How much charge puts ArH¹⁸⁺'s 1sσ level at −200?

An electron in ℝ³ has H = −½Δ − λ(18/r_A + 1/r_B) in atomic units, with A and B fixed 0.15 apart. 1sσ is the lowest level with axial angular momentum 0. We enclose the coupling λ at which its energy is −200.

Bounds are rounded outwards (lower ones down, upper ones up), and the denominator ⟨P·WP⟩ is rounded down. Gaps come from the printed bounds.

Put ξ = (r_A+r_B)/0.15, η = (r_B−r_A)/0.15 and ψ = e^(−1.5ξ)P(ξ,η). Times 2r_Ar_B, the equation becomes LP = λWP, with W = 2.85ξ + 2.55η ≥ 0.3 and
LP = −(ξ²−1)(P_ξξ − 3P_ξ) − 2ξ(P_ξ − 1.5P) − (1−η²)(P_ηη − 2.25P) + 2ηP_η.
L is symmetric for the weight e^(−3ξ), under which ξ and η are independent, with ⟨ξ⟩ = 4/3, ⟨ξ²⟩ = 17/9, ⟨η²⟩ = 1/3, ⟨η⁴⟩ = 1/5, ⟨η⁶⟩ = 1/7, ⟨η⁸⟩ = 1/9, ⟨η¹⁰⟩ = 1/11 and ⟨η¹²⟩ = 1/13.

λ is the lowest eigenvalue of this problem, and Temple's bound needs a floor ρ under the second. The values of 1/λ are the eigenvalues of the attraction relative to −½Δ + 200. For one charge Z they are (1/20)Z times 1 (once), 1/2, 1/3, …, from hydrogen's levels at m = 0. By Weyl's inequality, the sum's second is at most A's second plus B's first. So 1/λ₂ ≤ (9/10)(1/2) + (1/20)(1), and ρ = 2 will do. Adding the two top ones already gives λ ≥ 20/19.

L acts as
L(1) = 2.25 + 3ξ − 2.25η²,
L(η) = 4.25η + 3ξη − 2.25η³,
L(η²) = −2 + 8.25η² + 3ξη² − 2.25η⁴,
L(η³) = −6η + 14.25η³ + 3ξη³ − 2.25η⁵,
L(η⁴) = −12η² + 22.25η⁴ + 3ξη⁴ − 2.25η⁶,
so P = 12 + 17η + 13η² + 7η³ + 2η⁴ has LP = 1 + 36ξ + 30.25η + 51ξη + 56.25η² + 39ξη² + 61.5η³ + 21ξη³ + 15.25η⁴ + 6ξη⁴ − 15.75η⁵ − 4.5η⁶ and WP = 34.2ξ + 30.6η + 48.45ξη + 43.35η² + 37.05ξη² + 33.15η³ + 19.95ξη³ + 17.85η⁴ + 5.7ξη⁴ + 5.1η⁵.
Then ⟨P·LP⟩/⟨P·WP⟩ ≈ 2692.025/2467.688, the mean, is between 1.0909 and 1.09091, so λ ≤ 1.09091. The residual f = LP − 1.09WP is
1 − 1.278ξ − 3.104η − 1.8105ξη + 8.9985η² − 1.3845ξη² + 25.3665η³ − 0.7455ξη³ − 4.2065η⁴ − 0.213ξη⁴ − 21.309η⁵ − 4.5η⁶.
Averaged over η, f² is about 11.08 − 14.09ξ + 5.106ξ², and its exact coefficients give ⟨f²⟩ ≤ 1.93. The variance is at most ⟨f²/W⟩/⟨P·WP⟩, and W ≥ 0.3 puts that under 1.93/(0.3×2467.688) ≤ 0.00261. Temple's bound, mean − variance/(ρ − mean), is λ ≥ 1.0909 − 0.00261/(2 − 1.09091) ≥ 1.0880.

Goerisch's device recovers what W ≥ 0.3 wastes: for any polynomial w, ⟨f²/W⟩ ≤ 2⟨fw⟩ − ⟨Ww²⟩ + ⟨(f−Ww)²⟩/0.3. From 6.44 at w = 0, the best w of degrees (0,1) in ξ and η gives 6.42 (λ ≥ 1.08803), (1,2) gives 4.69 (λ ≥ 1.08880), (1,4) gives 1.18 (λ ≥ 1.09037), (2,6) gives 0.438 (λ ≥ 1.09070) and (4,8) gives 0.413 (λ ≥ 1.09071).

At w = 0, dropping any term but the 12 from 12 + 17η + 13η² + 7η³ + 2η⁴ leaves only λ ≤ 1.30 without 17η, only λ ≤ 1.16 without 13η², [0.69, 1.11] without 7η³ and [1.049, 1.092] without 2η⁴.

Lehmann's method maximizes Temple's bound over all P of given degrees in ξ and η, still with ρ = 2. The small w has the same degrees as P, and the large w, which the gap refers to, one more in ξ and two more in η. Each row raises whichever degree turns out to help more.
degrees | λ ≥ (small w) | λ ≥ (large w) | λ ≤ | gap/λ | time
(0,0) | none | 0.386 | 1.448 | 97% | 1 ms
(0,1) | 0.529 | 1.040 | 1.150 | 10% | 2 ms
(0,2) | 1.032 | 1.081 | 1.097 | 1.5% | 2 ms
(0,3) | 1.0829 | 1.0893 | 1.0913 | 0.18% | 4 ms
(0,4) | 1.08957 | 1.09069 | 1.09090 | 0.019% | 6 ms
(0,5) | 1.090029 | 1.090789 | 1.090886 | 0.0089% | 7 ms
(1,5) | 1.0908001 | 1.0908451 | 1.0908550 | 0.00091% | 20 ms
(2,5) | 1.0908410 | 1.0908504 | 1.0908542 | 0.00035% | 50 ms
(2,6) | 1.09084966 | 1.09085320 | 1.09085397 | 7.1×10⁻⁵% | 70 ms

By scaling, charges 18 and 1 at the distance 0.15λ have the energy (−200)/λ². By the virial theorem, distance times energy falls as they part, so ArH¹⁸⁺ at 0.15 has 1sσ above (−200)/1.090853 ≥ −183.4.